Two electrons and a repulsive charge in a hard sphere of radius 4

In atomic units two electrons have H = −½∇₁² − ½∇₂² + 1/r₁ + 1/r₂ + 1/r₁₂, in the continuum ball r < 4, with ψ = 0 at its wall. Enclose E, the lowest ³S level.

Bounds are rounded outwards (lower ones, floors and orbital energies down, and upper ones and Ritz values up). Gaps and differences come from the printed numbers.

Inside the ball 1/r₁₂ ≥ 0.125, which leaves independent electrons. Their orbitals, bounded by local energies and named as in hydrogen, put floors under the first levels. The last column is an estimate from above, from the largest basis below.
level | orbitals | their energies | floor | Ritz value
1 | 1s 2s | 0.8431, 1.9557 | 2.9238 | 3.1366
2 | 2p 3p | 1.0761, 2.4370 | 3.6381 | 3.8944
3 | 1s 3s | 0.8431, 3.6151 | 4.5832 | 4.8194
4 | 3d 4d | 1.4395, 3.0874 | 4.6519 | 4.9147
Given a floor ρ under level 2, Temple's inequality is E ≥ ⟨H⟩ − variance/(ρ − ⟨H⟩) for ⟨H⟩ < ρ. Lehmann's method optimizes it, and can use any later floor that exceeds the previous level's Ritz value, as at levels 2 and 3.

Let x₁, x₂ and x₁₂ be the distances in units of the radius. Trial functions are (1 − x₁)(1 − x₂) times a polynomial Q in them.
Q = x₁ − x₂ has, in the unit ball, ⟨−½∇₁²⟩ = 13, ⟨1/x₁⟩ = 3 and ⟨1/x₁₂⟩ = 49/33. In H these count 0.125, 0.5 and 0.25 times, for both electrons. So ⟨H⟩ ≈ 1.62500 + 1.50000 + 0.37121, and E ≤ 3.4963. With variance 2.887, Temple subtracts 2.887/0.1419: E ≥ −16.9, which is weaker than level 1's floor.
Q = (x₁² − x₂²) has ⟨−½∇₁²⟩ = 301/22, ⟨1/x₁⟩ = 28/11 and ⟨1/x₁₂⟩ = 4333/3146. So ⟨H⟩ ≈ 1.71023 + 1.27273 + 0.34433, and E ≤ 3.3273. With variance 1.682, Temple subtracts 1.682/0.3108: E ≥ −2.09, which is weaker than level 1's floor.
Q = −2(x₁ − x₂) + 6(x₁² − x₂²) + (x₁x₁₂ − x₂x₁₂) − 5(x₁³ − x₂³) + 5(x₁²x₂ − x₁x₂²) has ⟨−½∇₁²⟩ = 235911/17915, ⟨1/x₁⟩ = 42356/17915 and ⟨1/x₁₂⟩ = 23892/17915. So ⟨H⟩ ≈ 1.64604 + 1.18214 + 0.33341, and E ≤ 3.1616. With variance 0.3117, Temple subtracts 0.3117/0.4765: E ≥ 2.507, which is weaker than level 1's floor.

All Q up to a given degree, with gaps relative to ⟨1/r₁₂⟩ ≈ 0.322:
degree | functions | level whose floor is used | Lehmann lower | Ritz upper | relative gap | seconds, given the integrals
1 | 1 | 2 | −17 | 3.50 | 64 | 0.006
2 | 3 | 2 | −0.6 | 3.32 | 12 | 0.01
3 | 7 | 2 | 2.79 | 3.161 | 1.2 | 0.01
4 | 13 | 3 | 3.097 | 3.1421 | 0.14 | 0.01
5 | 22 | 3 | 3.1327 | 3.13708 | 0.014 | 0.01
7 | 50 | 3 | 3.136506 | 3.1365795 | 2.3e-4 | 0.02
9 | 95 | 3 | 3.13657509 | 3.136575535 | 1.4e-6 | 0.02
11 | 161 | 3 | 3.1365755164 | 3.1365755186 | 6.8e-9 | 0.03
The first of these printed bounds to beat the floor 2.9238 is at degree 4.

At degree 5, keeping only some powers of x₁₂, with the best Ritz value standing for E:
powers | functions | Lehmann | Ritz | E − Lehmann | Ritz − E
0 only | 9 | 3.101 | 3.153 | 0.036 | 0.016
0, 2, 4 | 14 | 3.1308 | 3.1377 | 0.0058 | 0.0011
0, 1 | 15 | 3.1325 | 3.13709 | 0.0041 | 5.1e-4

The best function's kinetic energy is 1.678, and the central charge contributes 1.136 (uncertified). As the radius varies:
radius | lower | upper
2.4 | 7.039489 | 7.039490
3.2 | 4.438053 | 4.438054
4 | 3.136575 | 3.136576
4.8 | 2.377774 | 2.377775